Which orbitals need the T2′ condition

Example 1: phosphine borane with its P–H6, P–H7 and P–H8 bonds stretched to 1.85 Å, in 6-31G

Phosphine borane (BH₆P, SMILES [BH3-][PH3+]), with its P–H6, P–H7 and P–H8 bonds stretched from 1.39 to 1.85 Å. Its nuclei are fixed at these points, in Å:
B 0 1.394 0
P 0 −0.512 0
H3 −0.576 1.696 −0.998
H4 −0.576 1.696 0.998
H5 1.152 1.696 0
H6 0.796 −1.456 −1.378
H7 0.796 −1.456 1.378
H8 −1.591 −1.456 0
We keep 14 electrons in 28 localized RHF/6-31G orbitals, and freeze 12 core electrons. Filled in Hartree–Fock: 1 = σ(B–P), 2 = σ(B–H3), 3 = σ(B–H4), 4 = σ(B–H5), 5 = σ(P–H6), 6 = σ(P–H7), 7 = σ(P–H8). Empty: 8 = σ*(B–P), 9 = σ*(B–H3), 10 = σ*(B–H4), 11 = σ*(B–H5), 12 = σ*(P–H6), 13 = σ*(P–H7), 14 = σ*(P–H8). Outer (empty, and beyond the valence shells): 15–18 = s, px, py, pz on B; 19–22 = s, px, py, pz on P; 23 = s on H3; 24 = s on H4; 25 = s on H5; 26 = s on H6; 27 = s on H7; 28 = s on H8.

H is the Hamiltonian in these orbitals, defined by its integrals rounded to doubles, and E₀ is its lowest singlet energy, in this finite basis and not the continuum. Energies are in millihartree, measured from the Hartree–Fock energy, rounded to −368.64587 hartree. Hartree–Fock means the solution that our iterations reach, which need not be the lowest. Bounds are proved, rounding errors included, and other numbers are only computed. The bounds are rounded outwards, and the windows between them come from the printed numbers, as do percentages. A solve can stop short of its optimum, usually by under 0.1 millihartree, so two solves of the same program can differ slightly.

A lower bound L comes from a semidefinite program that writes H − L as a sum of squares, plus terms that vanish at this electron number and spin. The P, Q and G conditions supply the squares O†O in which O is a sum of terms a_p a_q (P), of terms a†_p a†_q (Q), or of terms a†_p a_q and a constant (G). The T2′ condition supplies (C + u)†(C + u) + (C + v)(C + v)†, whose three-body parts cancel. Here C is a sum of cubic terms a†_p a_q a_r, and u and v are sums of single annihilators. We use the doublet part of T2′, in which C has spin ½ and is a sum of terms E_pq a_r, where E_pq = a†_p↑ a_q↑ + a†_p↓ a_q↓. The dual program minimizes the energy over one- and two-electron density matrices that give the vanishing terms a zero mean and no allowed square a negative one. No real state need have these relaxed density matrices. A square's mean is a quadratic form in its coefficients, so each condition says that this form's matrix has no negative eigenvalue. To write it, we normal-order the terms with respect to Hartree–Fock, and count distinct products of spin-orbital operators as orthonormal.

An upper bound comes from a trial state, for which we try two or more choices of orbitals and starting point, suggested by a rough solve with T2′, and keep the most promising. Apart from the bound, we compute the state's second-order perturbation correction, from a random sample of its terms if there are too many to sum.

A selected-CI trial state of about 500,000 determinants in localized orbitals gives E₀ ≤ −211.2, and second-order perturbation theory would lower its energy by 2.7. P, Q and G give E₀ ≥ −280.7, so the window between the bounds is 69.5 wide.

The whole T2′ matrix has rows for 28³ = 21952 index triples pqr. It gives E₀ ≥ −217.0, a window of 5.8. To see which orbitals it needs, we now allow only the triples with all three indices in a set A, and let u and v range over all orbitals. Each round tries adding each group of orbitals to A, and keeps the change that gains most. Where two tries are the same up to symmetry, we may solve just one. We stop once we have 94% of the whole matrix's gain or 70% of its triples, or when only one group is left. A group's change in occupation is the sum of |occupation − Hartree–Fock occupation| over its orbitals.
group | orbitals | change in occupation in the trial state | in the relaxed density matrices of P, Q and G
σ(B–P) | 1, 8 | 0.048 | 0.097
σ(B–H3) | 2, 9 | 0.053 | 0.088
σ(B–H4) | 3, 10 | 0.053 | 0.088
σ(B–H5) | 4, 11 | 0.053 | 0.088
σ(P–H6) | 5, 12 | 0.166 | 0.208
σ(P–H7) | 6, 13 | 0.166 | 0.208
σ(P–H8) | 7, 14 | 0.166 | 0.208
outer(B) | 15–18 | 0.014 | 0.024
outer(P) | 19–22 | 0.015 | 0.032
outer(H) | 23–28 | 0.014 | 0.020

Before trying a change, we find the lowest and the fifth-lowest eigenvalue of the enlarged T2′ matrix at the present relaxed density matrices, in thousandths. A negative eigenvalue is a violation, and any above −0.05 is shown as 0. We also find the excess pair energy: how much lower the relaxed density matrices put the mean of H's double excitations ij → ab, from occupied to empty orbitals, than the trial state does. It counts the excitations whose four indices would contain an allowed triple for the first time. We leave it out where it is negligible for every change, and altogether if the relaxed one-electron density matrix, with either none or all of the triples, is far from the trial state's.

We start with σ(P–H6) and σ(P–H7), where the trial state changes the occupations most. That allows 4³ = 64 triples and gives E₀ ≥ −280.5, a window of 69.3.

Round 1, with A = {5, 6, 12, 13}.
change | new triples | lowest eigenvalue | fifth | excess pair energy
σ(B–P) | 152 | −8.9 | −7.0 | 14.9
σ(B–H3) | 152 | −5.6 | −2.1 | 4.6
σ(B–H4) | 152 | −5.6 | −2.1 | 4.6
σ(B–H5) | 152 | −1.0 | −0.4 | 3.7
σ(P–H8) | 152 | −12.4 | −6.2 | 7.8
outer(B) | 448 | −0.7 | 0 | 0.9
outer(P) | 448 | −3.1 | −1.6 | 3.6
outer(H) | 936 | −0.9 | −0.1 | 0.7
Gains (here and below, from the unrounded bounds), largest first: σ(B–P) 1.4, σ(P–H8) 0.95, outer(P) 0.22, σ(B–H3) 0.15, σ(B–H4) 0.15, outer(H) 0.05, σ(B–H5) 0.03, outer(B) 0.02.
We add σ(B–P), which allows 6³ = 216 triples and gives E₀ ≥ −279.1, a window of 67.9.

Round 2, with A = {1, 5, 6, 8, 12, 13}.
change | new triples | lowest eigenvalue | fifth | excess pair energy
σ(B–H3) | 296 | −11.6 | −5.9 | 6.7
σ(B–H4) | 296 | −11.6 | −5.9 | 6.7
σ(B–H5) | 296 | −3.7 | −2.6 | 6.5
σ(P–H8) | 296 | −19.4 | −14.3 | 11.9
outer(B) | 784 | −1.8 | −1.0 | 1.8
outer(P) | 784 | −5.3 | −3.8 | 6.0
outer(H) | 1512 | −1.9 | −0.9 | 1.2
Gains, largest first: σ(P–H8) 6.1, outer(P) 2.4, σ(B–H3) 1.4, σ(B–H4) 1.4, σ(B–H5) 0.45, outer(H) 0.42, outer(B) 0.38.
We add σ(P–H8), which allows 8³ = 512 triples and gives E₀ ≥ −273.0, a window of 61.8.

Round 3, with A = {1, 5–8, 12–14}.
change | new triples | lowest eigenvalue | fifth | excess pair energy
σ(B–H3) | 488 | −14.1 | −7.8 | 7.2
σ(B–H4) | 488 | −14.1 | −7.8 | 7.2
σ(B–H5) | 488 | −14.1 | −7.8 | 7.2
outer(B) | 1216 | −2.9 | −1.6 | 1.5
outer(P) | 1216 | −9.8 | −6.3 | 5.6
outer(H) | 2232 | −2.2 | −1.3 | 1.5
Gains, largest first: outer(P) 7.8, σ(B–H3) 3.0, σ(B–H4) 3.0, σ(B–H5) 3.0, outer(B) 1.4, outer(H) 1.4.
We add outer(P), which allows 12³ = 1728 triples and gives E₀ ≥ −265.2, a window of 54.0.

Round 4, with A = {1, 5–8, 12–14, 19–22}.
change | new triples | lowest eigenvalue | fifth | excess pair energy
σ(B–H3) | 1016 | −14.6 | −9.2 | 7.3
σ(B–H4) | 1016 | −14.6 | −9.2 | 7.3
σ(B–H5) | 1016 | −14.6 | −9.2 | 7.3
outer(B) | 2368 | −4.8 | −2.3 | 1.3
outer(H) | 4104 | −3.2 | −1.9 | 1.7
Gains, largest first: σ(B–H3) 4.4, σ(B–H4) 4.4, σ(B–H5) 4.4, outer(B) 3.1, outer(H) 3.1.
We add σ(B–H3), which allows 14³ = 2744 triples and gives E₀ ≥ −260.8, a window of 49.6.

Round 5, with A = {1, 2, 5–9, 12–14, 19–22}.
change | new triples | lowest eigenvalue | fifth | excess pair energy
σ(B–H4) | 1352 | −17.2 | −10.1 | 11.4
σ(B–H5) | 1352 | −17.2 | −10.1 | 11.4
outer(B) | 3088 | −4.4 | −2.5 | 2.7
outer(H) | 5256 | −3.5 | −2.2 | 2.2
Gains, largest first: σ(B–H4) 7.6, σ(B–H5) 7.6, outer(B) 4.2, outer(H) 4.1.
We add σ(B–H4), which allows 16³ = 4096 triples and gives E₀ ≥ −253.2, a window of 42.0.

Round 6, with A = {1–3, 5–10, 12–14, 19–22}.
change | new triples | lowest eigenvalue | fifth | excess pair energy
σ(B–H5) | 1736 | −19.7 | −12.3 | 8.3
outer(B) | 3904 | −4.1 | −3.1 | 3.9
outer(H) | 6552 | −3.5 | −2.5 | 2.8
Gains, largest first: σ(B–H5) 15.3, outer(B) 6.5, outer(H) 5.7.
We add σ(B–H5), which allows 18³ = 5832 triples and gives E₀ ≥ −237.9, a window of 26.7.

Round 7, with A = {1–14, 19–22}.
change | new triples | lowest eigenvalue | fifth | excess pair energy
outer(B) | 4816 | −4.3 | −3.3 | 4.2
outer(H) | 7992 | −3.4 | −2.6 | 2.6
Gains, largest first: outer(B) 10.4, outer(H) 7.5.
We add outer(B), which allows 22³ = 10648 triples and gives E₀ ≥ −227.5, a window of 16.3.

So 49% of the triples gain 53.2 of the possible 63.7, or 84%.

Example 2: the cation BH₃P⁺ (SMILES [BH+]P) with its B–P bond stretched to 2.20 Å, in 6-31G*

The definitions and methods carry over from above, with every symbol now referring to this example.

The cation BH₃P⁺ (SMILES [BH+]P), with its B–P bond stretched from 1.70 to 2.20 Å. Its nuclei are fixed at these points, in Å:
B 0 0 −1.644
P 0 0 0.556
H3 0 0 −2.793
H4 0 −1.135 1.335
H5 0 1.135 1.335
We keep 10 electrons in 32 localized RHF/6-31G* orbitals, and freeze 12 core electrons. Filled in Hartree–Fock: 1 = σ(B–P), 2 = πx(B–P), 3 = σ(B–H3), 4 = σ(P–H4), 5 = σ(P–H5). Empty: 6 = py(B), 7 = σ*(B–P), 8 = πx*(B–P), 9 = σ*(B–H3), 10 = σ*(P–H4), 11 = σ*(P–H5). Outer (empty, and beyond the valence shells): 12–20 = s, px, py, pz, dxy, dyz, dz², dxz, dx²−y² on B; 21–29 = s, px, py, pz, dxy, dyz, dz², dxz, dx²−y² on P; 30 = s on H3; 31 = s on H4; 32 = s on H5.

Energies are in millihartree, measured from the Hartree–Fock energy, rounded to −366.71637 hartree.

A selected-CI trial state of about 1 million determinants in natural orbitals gives E₀ ≤ −211.5, and second-order perturbation theory would lower its energy by 1.1. P, Q and G give E₀ ≥ −271.6, so the window between the bounds is 60.1 wide.

The whole T2′ matrix has rows for 32³ = 32768 index triples pqr. It gives E₀ ≥ −215.3, a window of 3.8. To see which orbitals it needs, we now allow only the triples with all three indices in a set A, and let u and v range over all orbitals.
group | orbitals | change in occupation in the trial state | in the relaxed density matrices of P, Q and G
σ(B–P) | 1, 7 | 0.158 | 0.195
πx(B–P) | 2, 8 | 0.349 | 0.527
σ(B–H3) | 3, 9 | 0.059 | 0.088
P–H bonds | 4, 5, 10, 11 | 0.139 | 0.201
py(B) | 6 | 0.015 | 0.067
outer s(B) | 12 | 0.003 | 0.004
outer p(B) | 13–15 | 0.006 | 0.007
outer d(B) | 16–20 | 0.010 | 0.012
outer s(P) | 21 | 0.004 | 0.007
outer p(P) | 22–24 | 0.016 | 0.021
outer d(P) | 25–29 | 0.037 | 0.055
outer(H) | 30–32 | 0.006 | 0.008

We start with σ(B–P) and πx(B–P), where the trial state changes the occupations most. That allows 4³ = 64 triples and gives E₀ ≥ −271.6, a window of 60.1.

Round 1, with A = {1, 2, 7, 8}.
change | new triples | lowest eigenvalue | fifth | excess pair energy
σ(B–H3) | 152 | −12.4 | −7.8 | 4.0
P–H bonds | 448 | −12.9 | −9.2 | 18.7
py(B) | 61 | −1.3 | 0 | 2.6
outer s(B) | 61 | −1.0 | 0 | 0.2
outer p(B) | 279 | −1.5 | 0 | 0.0
outer d(B) | 665 | −1.3 | −0.1 | 2.0
outer s(P) | 61 | −1.2 | 0 | 0.7
outer p(P) | 279 | −1.6 | 0 | 0.7
outer d(P) | 665 | −3.2 | −1.3 | 7.9
outer(H) | 279 | −1.0 | 0 | −0.1
Gains (here and below, from the unrounded bounds), largest first: P–H bonds 3.1, σ(B–H3) 1.6, outer d(P) 0.25, outer d(B) 0.04, outer p(B) 0.03, outer p(P) 0.03, py(B) 0.02, outer s(B) 0.02, outer s(P) 0.02, outer(H) 0.02.
We add P–H bonds, which allows 8³ = 512 triples and gives E₀ ≥ −268.5, a window of 57.0.

Round 2, with A = {1, 2, 4, 5, 7, 8, 10, 11}.
change | new triples | lowest eigenvalue | fifth | excess pair energy
σ(B–H3) | 488 | −14.2 | −10.2 | 4.2
py(B) | 217 | −5.8 | −2.9 | 2.1
outer s(B) | 217 | −0.4 | −0.1 | 0.3
outer p(B) | 819 | −0.7 | −0.2 | 0.3
outer d(B) | 1685 | −1.8 | −0.6 | 2.1
outer s(P) | 217 | −1.4 | −0.7 | 1.5
outer p(P) | 819 | −2.8 | −1.9 | 2.9
outer d(P) | 1685 | −14.0 | −6.8 | 12.3
outer(H) | 819 | −1.1 | −0.5 | 0.9
Gains, largest first: outer d(P) 12.3, σ(B–H3) 3.0, outer p(P) 1.6, py(B) 1.2, outer s(P) 0.61, outer(H) 0.60, outer d(B) 0.59, outer p(B) 0.24, outer s(B) 0.09.
We add outer d(P), which allows 13³ = 2197 triples and gives E₀ ≥ −256.2, a window of 44.7.

Round 3, with A = {1, 2, 4, 5, 7, 8, 10, 11, 25–29}.
change | new triples | lowest eigenvalue | fifth | excess pair energy
σ(B–H3) | 1178 | −13.3 | −10.9 | 4.2
py(B) | 547 | −5.5 | −2.4 | 2.1
outer s(B) | 547 | −0.4 | −0.2 | 0.3
outer p(B) | 1899 | −0.8 | −0.3 | 0.2
outer d(B) | 3635 | −1.8 | −0.8 | 1.8
outer s(P) | 547 | −2.1 | −0.6 | 1.4
outer p(P) | 1899 | −5.3 | −2.3 | 2.0
outer(H) | 1899 | −1.6 | −0.8 | 1.0
Gains, largest first: outer p(P) 6.9, σ(B–H3) 4.7, py(B) 2.3, outer(H) 2.2, outer s(P) 1.8, outer d(B) 1.7, outer p(B) 0.79, outer s(B) 0.31.
We add outer p(P), which allows 16³ = 4096 triples and gives E₀ ≥ −249.3, a window of 37.8.

Round 4, with A = {1, 2, 4, 5, 7, 8, 10, 11, 22–29}.
change | new triples | lowest eigenvalue | fifth | excess pair energy
σ(B–H3) | 1736 | −13.7 | −10.7 | 4.2
py(B) | 817 | −5.6 | −2.8 | 2.0
outer s(B) | 817 | −0.6 | −0.2 | 0.3
outer p(B) | 2763 | −1.0 | −0.4 | 0.2
outer d(B) | 5165 | −1.9 | −0.9 | 1.8
outer s(P) | 817 | −2.6 | −1.0 | 0.9
outer(H) | 2763 | −1.9 | −0.9 | 0.9
Gains, largest first: σ(B–H3) 6.0, outer s(P) 3.2, py(B) 2.8, outer(H) 2.8, outer d(B) 2.2, outer p(B) 1.1, outer s(B) 0.46.
We add σ(B–H3), which allows 18³ = 5832 triples and gives E₀ ≥ −243.3, a window of 31.8.

Round 5, with A = {1–5, 7–11, 22–29}.
change | new triples | lowest eigenvalue | fifth | excess pair energy
py(B) | 1027 | −8.1 | −3.4 | 2.2
outer s(B) | 1027 | −0.8 | −0.4 | 0.7
outer p(B) | 3429 | −1.2 | −0.6 | 0.8
outer d(B) | 6335 | −3.2 | −1.3 | 4.4
outer s(P) | 1027 | −2.9 | −1.0 | 1.0
outer(H) | 3429 | −2.0 | −1.1 | 1.2
Gains, largest first: outer d(B) 5.1, py(B) 4.5, outer s(P) 3.8, outer(H) 3.5, outer p(B) 1.8, outer s(B) 0.96.
We add outer d(B), which allows 23³ = 12167 triples and gives E₀ ≥ −238.2, a window of 26.7.

Round 6, with A = {1–5, 7–11, 16–20, 22–29}.
change | new triples | lowest eigenvalue | fifth | excess pair energy
py(B) | 1657 | −10.0 | −3.5 | 1.6
outer s(B) | 1657 | −0.6 | −0.3 | 0.6
outer p(B) | 5409 | −1.3 | −0.6 | 0.9
outer s(P) | 1657 | −3.1 | −0.9 | 1.0
outer(H) | 5409 | −1.9 | −0.9 | 1.2
Gains, largest first: py(B) 6.8, outer s(P) 4.2, outer(H) 3.9, outer p(B) 2.7, outer s(B) 1.3.
We add py(B), which allows 24³ = 13824 triples and gives E₀ ≥ −231.4, a window of 19.9.

Round 7, with A = {1–11, 16–20, 22–29}.
change | new triples | lowest eigenvalue | fifth | excess pair energy
outer s(B) | 1801 | −1.1 | −0.4 | 0.7
outer p(B) | 5859 | −1.9 | −0.7 | 1.1
outer s(P) | 1801 | −2.6 | −0.7 | 0.9
outer(H) | 5859 | −1.8 | −1.0 | 1.2
Gains, largest first: outer(H) 4.1, outer s(P) 4.1, outer p(B) 3.6, outer s(B) 1.6.
We add outer(H), which allows 27³ = 19683 triples and gives E₀ ≥ −227.3, a window of 15.8.

Round 8, with A = {1–11, 16–20, 22–32}.
change | new triples | lowest eigenvalue | fifth | excess pair energy
outer s(B) | 2269 | −1.0 | −0.4 | 0.7
outer p(B) | 7317 | −1.7 | −0.8 | 1.2
outer s(P) | 2269 | −2.6 | −0.8 | 0.9
Gains, largest first: outer s(P) 5.1, outer p(B) 4.1, outer s(B) 1.8.
We add outer s(P), which allows 28³ = 21952 triples and gives E₀ ≥ −222.2, a window of 10.7.

Round 9, with A = {1–11, 16–32}.
change | new triples | lowest eigenvalue | fifth | excess pair energy
outer s(B) | 2437 | −0.8 | −0.3 | 0.7
outer p(B) | 7839 | −1.6 | −0.8 | 1.1
Gains, largest first: outer p(B) 4.3, outer s(B) 1.9.
We add outer p(B), which allows 31³ = 29791 triples and gives E₀ ≥ −217.9, a window of 6.4.

So 91% of the triples gain 53.7 of the possible 56.3, or 95%.

Example 3: the molecule CH₄B₂ (SMILES BB=C) with its C–H6 and C–H7 bonds stretched to 1.20 Å, in 6-31G

The definitions and methods carry over from above, with every symbol now referring to this example.

The molecule CH₄B₂ (SMILES BB=C, with its heavy atoms numbered from the left), with its C–H6 and C–H7 bonds stretched from 1.08 to 1.20 Å. Its nuclei are fixed at these points, in Å:
B1 0 0 1.588
B2 0 0 0.012
C 0 0 −1.386
H4 0 −0.989 2.224
H5 0 0.989 2.224
H6 0 0.99 −2.064
H7 0 −0.99 −2.064
We keep 14 electrons in 32 localized RHF/6-31G orbitals, and freeze 6 core electrons. Filled in Hartree–Fock: 1 = σ(B1–B2), 2 = σ(B1–H4), 3 = σ(B1–H5), 4 = σ(B2–C), 5 = πx(B2–C), 6 = σ(C–H6), 7 = σ(C–H7). Empty: 8 = px(B1), 9 = σ*(B1–B2), 10 = σ*(B1–H4), 11 = σ*(B1–H5), 12 = py(B2), 13 = σ*(B2–C), 14 = πx*(B2–C), 15 = σ*(C–H6), 16 = σ*(C–H7). Outer (empty, and beyond the valence shells): 17–20 = s, px, py, pz on B1; 21–24 = s, px, py, pz on B2; 25–28 = s, px, py, pz on C; 29 = s on H4; 30 = s on H5; 31 = s on H6; 32 = s on H7.

Energies are in millihartree, measured from the Hartree–Fock energy, rounded to −89.43040 hartree.

A selected-CI trial state of about 1 million determinants in localized orbitals gives E₀ ≤ −234.3, and second-order perturbation theory would lower its energy by 2.3. P, Q and G give E₀ ≥ −311.9, so the window between the bounds is 77.6 wide.

The whole T2′ matrix has rows for 32³ = 32768 index triples pqr. It gives E₀ ≥ −239.7, a window of 5.4. To see which orbitals it needs, we now allow only the triples with all three indices in a set A, and let u and v range over all orbitals.
group | orbitals | change in occupation in the trial state | in the relaxed density matrices of P, Q and G
σ(B1–B2) | 1, 9 | 0.051 | 0.085
B1–H bonds | 2, 3, 10, 11 | 0.100 | 0.155
σ(B2–C) | 4, 13 | 0.049 | 0.075
πx(B2–C) | 5, 14 | 0.210 | 0.328
C–H bonds | 6, 7, 15, 16 | 0.139 | 0.189
px(B1) | 8 | 0.036 | 0.086
py(B2) | 12 | 0.024 | 0.062
outer(B1) | 17–20 | 0.012 | 0.018
outer(B2) | 21–24 | 0.010 | 0.017
outer(C) | 25–28 | 0.015 | 0.022
outer(H) | 29–32 | 0.011 | 0.015

We start with πx(B2–C) and C–H bonds, where the trial state changes the occupations most. That allows 6³ = 216 triples and gives E₀ ≥ −310.3, a window of 76.0.

Round 1, with A = {5–7, 14–16}.
change | new triples | lowest eigenvalue | fifth | excess pair energy
σ(B1–B2) | 296 | −4.2 | −1.8 | 6.6
B1–H bonds | 784 | −5.1 | −2.0 | 8.5
σ(B2–C) | 296 | −12.2 | −7.3 | 12.9
px(B1) | 127 | −5.5 | −1.5 | 1.4
py(B2) | 127 | −7.5 | −3.3 | 2.6
outer(B1) | 784 | −0.2 | 0 | 0.3
outer(B2) | 784 | −1.6 | −0.3 | 1.0
outer(C) | 784 | −3.6 | −1.0 | 3.7
outer(H) | 784 | −1.2 | −0.1 | 1.1
Gains (here and below, from the unrounded bounds), largest first: σ(B2–C) 5.0, outer(C) 1.8, py(B2) 1.3, B1–H bonds 0.44, outer(H) 0.44, outer(B2) 0.42, σ(B1–B2) 0.32, px(B1) 0.24, outer(B1) 0.05.
We add σ(B2–C), which allows 8³ = 512 triples and gives E₀ ≥ −305.3, a window of 71.0.

Round 2, with A = {4–7, 13–16}.
change | new triples | lowest eigenvalue | fifth | excess pair energy
σ(B1–B2) | 488 | −9.9 | −6.4 | 8.6
B1–H bonds | 1216 | −6.8 | −3.5 | 9.2
px(B1) | 217 | −6.0 | −2.7 | 2.7
py(B2) | 217 | −9.3 | −5.3 | 4.4
outer(B1) | 1216 | −0.5 | −0.2 | 0.4
outer(B2) | 1216 | −2.3 | −1.0 | 2.8
outer(C) | 1216 | −5.2 | −2.5 | 5.4
outer(H) | 1216 | −1.6 | −0.6 | 1.2
Gains, largest first: outer(C) 6.0, σ(B1–B2) 3.3, py(B2) 3.2, outer(B2) 1.8, px(B1) 1.2, outer(H) 1.2, B1–H bonds 1.1, outer(B1) 0.24.
We add outer(C), which allows 12³ = 1728 triples and gives E₀ ≥ −299.3, a window of 65.0.

Round 3, with A = {4–7, 13–16, 25–28}.
change | new triples | lowest eigenvalue | fifth | excess pair energy
σ(B1–B2) | 1016 | −10.4 | −7.0 | 8.7
B1–H bonds | 2368 | −8.2 | −4.3 | 9.3
px(B1) | 469 | −6.2 | −3.3 | 2.6
py(B2) | 469 | −10.2 | −4.8 | 4.3
outer(B1) | 2368 | −0.6 | −0.4 | 0.4
outer(B2) | 2368 | −2.7 | −1.2 | 2.2
outer(H) | 2368 | −2.0 | −0.9 | 1.3
Gains, largest first: σ(B1–B2) 5.1, py(B2) 4.7, outer(B2) 3.0, outer(H) 2.3, px(B1) 2.0, B1–H bonds 1.8, outer(B1) 0.43.
We add σ(B1–B2), which allows 14³ = 2744 triples and gives E₀ ≥ −294.2, a window of 59.9.

Round 4, with A = {1, 4–7, 9, 13–16, 25–28}.
change | new triples | lowest eigenvalue | fifth | excess pair energy
B1–H bonds | 3088 | −13.7 | −9.5 | 15.0
px(B1) | 631 | −9.2 | −5.5 | 4.0
py(B2) | 631 | −11.6 | −5.7 | 5.7
outer(B1) | 3088 | −1.4 | −0.9 | 1.3
outer(B2) | 3088 | −4.0 | −2.0 | 3.0
outer(H) | 3088 | −2.1 | −1.1 | 1.5
Gains, largest first: B1–H bonds 7.6, py(B2) 7.1, outer(B2) 4.9, px(B1) 3.8, outer(H) 2.9, outer(B1) 1.1.
We add B1–H bonds, which allows 18³ = 5832 triples and gives E₀ ≥ −286.6, a window of 52.3.

Round 5, with A = {1–7, 9–11, 13–16, 25–28}.
change | new triples | lowest eigenvalue | fifth | excess pair energy
px(B1) | 1027 | −14.5 | −7.6 | 5.3
py(B2) | 1027 | −14.7 | −6.8 | 5.7
outer(B1) | 4816 | −3.8 | −2.2 | 3.6
outer(B2) | 4816 | −4.2 | −2.2 | 3.7
outer(H) | 4816 | −2.6 | −1.5 | 2.7
Gains, largest first: py(B2) 10.4, px(B1) 8.4, outer(B2) 7.1, outer(B1) 5.2, outer(H) 4.7.
We add py(B2), which allows 19³ = 6859 triples and gives E₀ ≥ −276.1, a window of 41.8.

Round 6, with A = {1–7, 9–16, 25–28}.
change | new triples | lowest eigenvalue | fifth | excess pair energy
px(B1) | 1141 | −13.4 | −6.5 | 4.1
outer(B1) | 5308 | −4.5 | −2.5 | 3.4
outer(B2) | 5308 | −5.5 | −2.3 | 3.8
outer(H) | 5308 | −2.9 | −1.8 | 2.5
Gains, largest first: outer(B2) 9.5, px(B1) 8.2, outer(B1) 6.6, outer(H) 6.0.
We add outer(B2), which allows 23³ = 12167 triples and gives E₀ ≥ −266.6, a window of 32.3.

Round 7, with A = {1–7, 9–16, 21–28}.
change | new triples | lowest eigenvalue | fifth | excess pair energy
px(B1) | 1657 | −12.3 | −6.3 | 3.5
outer(B1) | 7516 | −4.9 | −2.4 | 3.0
outer(H) | 7516 | −3.1 | −1.8 | 2.5
Gains, largest first: px(B1) 9.2, outer(B1) 7.9, outer(H) 7.0.
We add px(B1), which allows 24³ = 13824 triples and gives E₀ ≥ −257.4, a window of 23.1.

Round 8, with A = {1–16, 21–28}.
change | new triples | lowest eigenvalue | fifth | excess pair energy
outer(B1) | 8128 | −5.1 | −2.3 | 2.7
outer(H) | 8128 | −3.1 | −1.9 | 2.1
Gains, largest first: outer(B1) 9.0, outer(H) 7.5.
We add outer(B1), which allows 28³ = 21952 triples and gives E₀ ≥ −248.4, a window of 14.1.

So 67% of the triples gain 63.5 of the possible 72.2, or 88%.